Moment hierarchy for the mixed-field Ising antiferromagnet on a 3/8-depleted body-centred cubic lattice, J = (1, 0.6, 0.6), g = 0.8, h = 1.2

Spins 1/2 with Pauli matrices X, Y, Z sit on an infinite body-centred cubic lattice with 3/8 of its sites removed. Its 3D cell has five sites (A, B, C1, C2, D), and B(1,0,0) is B shifted by (1,0,0) cells. Each cell's twelve bonds form three symmetry classes:
class 1, J₁ = 1: A–B, A–B(1,0,0), A–B(0,−1,0), A–B(1,−1,0) (making sheets)
class 2, J₂ = 0.6: A–C1, A–C1(−1,0,0), A–C2(0,0,−1), A–C2(−1,0,−1) (making one-dimensional strands)
class 3, J₃ = 0.6: C1–D, C1–D(1,0,0), C2–D, C2–D(1,0,0) (making one-dimensional strands)
H = Σ J ZᵢZⱼ − h Σ Xᵢ − g Σ Zᵢ counts each bond once, with g = 0.8 and h = 1.2. Bound the ground-state energy per site, e.

Bounds and proved ranges are rounded outwards (lower ends down, upper ends up). Gaps and percentages come from the printed numbers.

Let z₁, z₂, z₃ be the means of ⟨ZZ⟩ over each class, x(A), x(B), x(C), x(D) those of ⟨X⟩ over each letter's sites and m(A), m(B), m(C), m(D) those of ⟨Z⟩ over each letter's sites. Then e = 0.8 z₁ + 0.48 z₂ + 0.48 z₃ − 0.24 x(A) − 0.24 x(B) − 0.48 x(C) − 0.24 x(D) − 0.16 m(A) − 0.16 m(B) − 0.32 m(C) − 0.16 m(D). Squares give a first bound. Products are symmetrized, so that anticommuting strings cancel, and a string outside H is bounded by ±1.
Call A site 0 and B, B(1,0,0), B(0,−1,0), B(1,−1,0), C1, C1(−1,0,0), C2(0,0,−1), C2(−1,0,−1) sites 1 to 8, with T₁ = Z₀Z₁+Z₀Z₂+Z₀Z₃+Z₀Z₄, T₂ = Z₀Z₅+Z₀Z₆+Z₀Z₇+Z₀Z₈, T₃ = X₀ and T₄ = Z₀. For V = −2.2 − 0.4 T₁ + T₃ − 0.2 T₄,
  0 ≤ V² = 4.84 + 1.76 T₁ − 4.4 T₃ + 0.88 T₄ + 0.16 T₁² − 0.8 T₁T₃ + 0.16 T₁T₄ + T₃² − 0.4 T₃T₄ + 0.04 T₄².
On average T₁ = 4z₁, T₃ = x(A), T₄ = m(A), T₁² ≤ 16, T₁T₃ = 0, T₁T₄ = 4m(B), T₃² = 1, T₃T₄ = 0 and T₄² = 1, so 7.04 z₁ − 4.4 x(A) + 0.88 m(A) + 0.64 m(B) ≥ −8.44.
Call B site 0 and A, A(−1,0,0), A(0,1,0), A(−1,1,0) sites 1 to 4, with T₁ = Z₀Z₁+Z₀Z₂+Z₀Z₃+Z₀Z₄, T₂ = X₀ and T₃ = Z₀. For V = −2.4 − 0.4 T₁ + T₂ + 0.8 T₃,
  0 ≤ V² = 5.76 + 1.92 T₁ − 4.8 T₂ − 3.84 T₃ + 0.16 T₁² − 0.8 T₁T₂ − 0.64 T₁T₃ + T₂² + 1.6 T₂T₃ + 0.64 T₃².
On average T₁ = 4z₁, T₂ = x(B), T₃ = m(B), T₁² ≤ 16, T₁T₂ = 0, T₁T₃ = 4m(A), T₂² = 1, T₂T₃ = 0 and T₃² = 1, so 7.68 z₁ − 4.8 x(B) − 2.56 m(A) − 3.84 m(B) ≥ −9.96.
Call C1 site 0 and A, A(1,0,0), D, D(1,0,0) sites 1 to 4, with T₁ = Z₀Z₁+Z₀Z₂, T₂ = Z₀Z₃+Z₀Z₄, T₃ = X₀ and T₄ = Z₀. For V = −2 − 0.5 T₁ − 0.2 T₂ + T₃ + 0.5 T₄,
  0 ≤ V² = 4 + 2T₁ + 0.8 T₂ − 4T₃ − 2T₄ + 0.25 T₁² + 0.2 T₁T₂ − T₁T₃ − 0.5 T₁T₄ + 0.04 T₂² − 0.4 T₂T₃ − 0.2 T₂T₄ + T₃² + T₃T₄ + 0.25 T₄².
On average T₁ = 2z₂, T₂ = 2z₃, T₃ = x(C), T₄ = m(C), T₁² ≤ 4, T₁T₂ ≤ 4, T₁T₃ = 0, T₁T₄ = 2m(A), T₂² ≤ 4, T₂T₃ = 0, T₂T₄ = 2m(D), T₃² = 1, T₃T₄ = 0 and T₄² = 1, so 4z₂ + 1.6 z₃ − 4x(C) − m(A) − 2m(C) − 0.4 m(D) ≥ −7.21.
Call D site 0 and C1, C2, C1(−1,0,0), C2(−1,0,0) sites 1 to 4, with T₁ = Z₀Z₁+Z₀Z₂+Z₀Z₃+Z₀Z₄, T₂ = X₀ and T₃ = Z₀. For V = −1.5 − 0.3 T₁ + T₂ + 0.4 T₃,
  0 ≤ V² = 2.25 + 0.9 T₁ − 3T₂ − 1.2 T₃ + 0.09 T₁² − 0.6 T₁T₂ − 0.24 T₁T₃ + T₂² + 0.8 T₂T₃ + 0.16 T₃².
On average T₁ = 4z₃, T₂ = x(D), T₃ = m(D), T₁² ≤ 16, T₁T₂ = 0, T₁T₃ = 4m(C), T₂² = 1, T₂T₃ = 0 and T₃² = 1, so 3.6 z₃ − 3x(D) − 0.96 m(C) − 1.2 m(D) ≥ −4.85.
Multiplying by 3/55, 0.05, 0.12 and 0.08 and adding gives e ≥ −2.21157 + R, with the remainder R = 0.032 z₁ + 0.04 m(A) − 0.00291 m(B) − 0.0032 m(C) − 0.016 m(D) (rounded away from zero). Since z₁ ≥ −1, m(A) ≥ −1, m(B) ≤ 1, m(C) ≤ 1 and m(D) ≤ 1, R ≥ −0.09411. So e ≥ −2.3057.

Any state bounds e from above. These repeat a unit along the given cell vectors, perhaps with commuting or disjoint gates on top, so that interval arithmetic can evaluate them on the infinite lattice.
optimized unit | repeated by | e ≤
five unentangled spins | (1,0,0) (0,1,0) (0,0,1) | −2.1506
five spins with 12 commuting gates exp(−iθSᶻSᶻ), one a bond, in local axes | (1,0,0) (0,1,0) (0,0,1) | −2.1531
one 15-site cluster | (2,1,0) (1,0,1) (1,−1,0) | −2.1524
one 16-site and one 4-site cluster joined by four 4-site gates | (2,0,0) (1,−2,0) (0,0,1) | −2.1531

The matrix ⟨P†Q⟩ over any list of operators is positive semidefinite in every state. A ground state averaged over symmetries keeps its energy, so entries can be equated under translations and 8 point operations, and many vanish or coincide by spin symmetries and time reversal. Optimizing over the remaining entries, or moments, is a semidefinite program, whose dual certificate is verified in interval arithmetic. Lists are centred on A, B, C1 and D, with 1 included, and reach is the sum of an operator's sites' distances from the centre, in bonds. For example, with A, B, C1, B(1,0,0) as sites 0 to 3, the matrix's real part includes
P \ Q | Z₀ | Z₁ | Z₂ | Z₃ | iY₀
Z₀ | 1 | z₁ | z₂ | z₁ | x(A)
Z₁ | z₁ | 1 | ⟨Z₁Z₂⟩ | ⟨Z₁Z₃⟩ | 0
Z₂ | z₂ | ⟨Z₁Z₂⟩ | 1 | ⟨Z₂Z₃⟩ | 0
Z₃ | z₁ | ⟨Z₁Z₃⟩ | ⟨Z₂Z₃⟩ | 1 | 0
iY₀ | x(A) | 0 | 0 | 0 | 1

rung | operators added (how many at each centre) | moments | e ≥ | relative gap to −2.1531 | seconds
1 | X, Y, Z to reach 1 (27+15+15+15); H's own bond strings to reach 1 (8+4+4+4) | 131 | −2.1557 | 0.12% | <0.1
2 | X, Y, Z to reach 2 (69+75+57+39) | 458 | −2.1546 | 0.070% | 0.3
3 | other Pauli strings on bonds to reach 1 (64+32+32+32) | 1142 | −2.1533 | 0.0093% | 1
4 | H's own bond strings to reach 3 (32+32+24+16) | 1704 | −2.1533 | 0.0093% | 3

Starting from rung 3's −2.1533, each group of operators is either dropped or extended by one shell, and the extensions' gains were used to choose rung 4:
operators | e ≥ if dropped | next reach (how many) | moments | e ≥ if extended
X, Y, Z | −2.1544 | 3 (189+159+117+123) | 2835 | −2.1533
H's own bond strings | −2.1533 | 3 (32+32+24+16) | 1704 | −2.1533
other Pauli strings on bonds | −2.1546 | not run | – | –

Rung 3 raises the −2.3057 worked out above to −2.1533, with a separate certificate that isn't printed. So −2.1533 ≤ e ≤ −2.1531. Minimizing and maximizing a mean under rung 3 and e ≤ −2.1531 bounds it too.
symmetry-averaged mean | rung 4, uncertified | best trial state | proved range
z₁ | −0.944 | −0.944 | −0.950 to −0.937
z₂ | −0.894 | −0.894 | −0.902 to −0.886
z₃ | −0.698 | −0.698 | not run
x(A) | 0.224 | 0.224 | not run
x(B) | 0.249 | 0.249 | not run
x(C) | 0.395 | 0.394 | not run
x(D) | 0.659 | 0.659 | not run
m(A) | −0.974 | −0.975 | not run
m(B) | 0.968 | 0.969 | not run
m(C) | 0.917 | 0.917 | not run
m(D) | −0.748 | −0.748 | −0.768 to −0.726
ZZ on A–A(1,0,0) (2 steps) | 0.949 | not run | 0.941 to 0.957
ZZ on A–D (2 steps) | 0.729 | not run | 0.708 to 0.749
ZZ on A–B(−1,0,0) (3 steps) | −0.944 | not run | −0.950 to −0.936
ZZ on A–C1(1,0,0) (3 steps) | −0.894 | not run | not run
ZZ on A–D(0,1,0) (4 steps) | 0.729 | not run | not run

At other values of h, rung 3 and a state with commuting gates, its repeating unit and angles chosen afresh for each row, give these bounds, beside some of the rung's uncertified means:
h | e ≥ | e ≤ | relative gap | x(A) | x(B) | x(C) | x(D) | ZZ on A–A(1,0,0)
0.45 | −1.9532 | −1.9530 | 0.010% | 0.08 | 0.09 | 0.14 | 0.28 | 0.99
0.7 | −2.0000 | −1.9999 | 0.0050% | 0.13 | 0.15 | 0.22 | 0.42 | 0.98
0.95 | −2.0669 | −2.0667 | 0.0097% | 0.17 | 0.20 | 0.31 | 0.55 | 0.97
1.45 | −2.2587 | −2.2583 | 0.018% | 0.28 | 0.30 | 0.48 | 0.75 | 0.92
1.7 | −2.3822 | −2.3815 | 0.029% | 0.34 | 0.35 | 0.56 | 0.83 | 0.89
2.2 | −2.6782 | −2.6765 | 0.064% | 0.46 | 0.46 | 0.71 | 0.92 | 0.78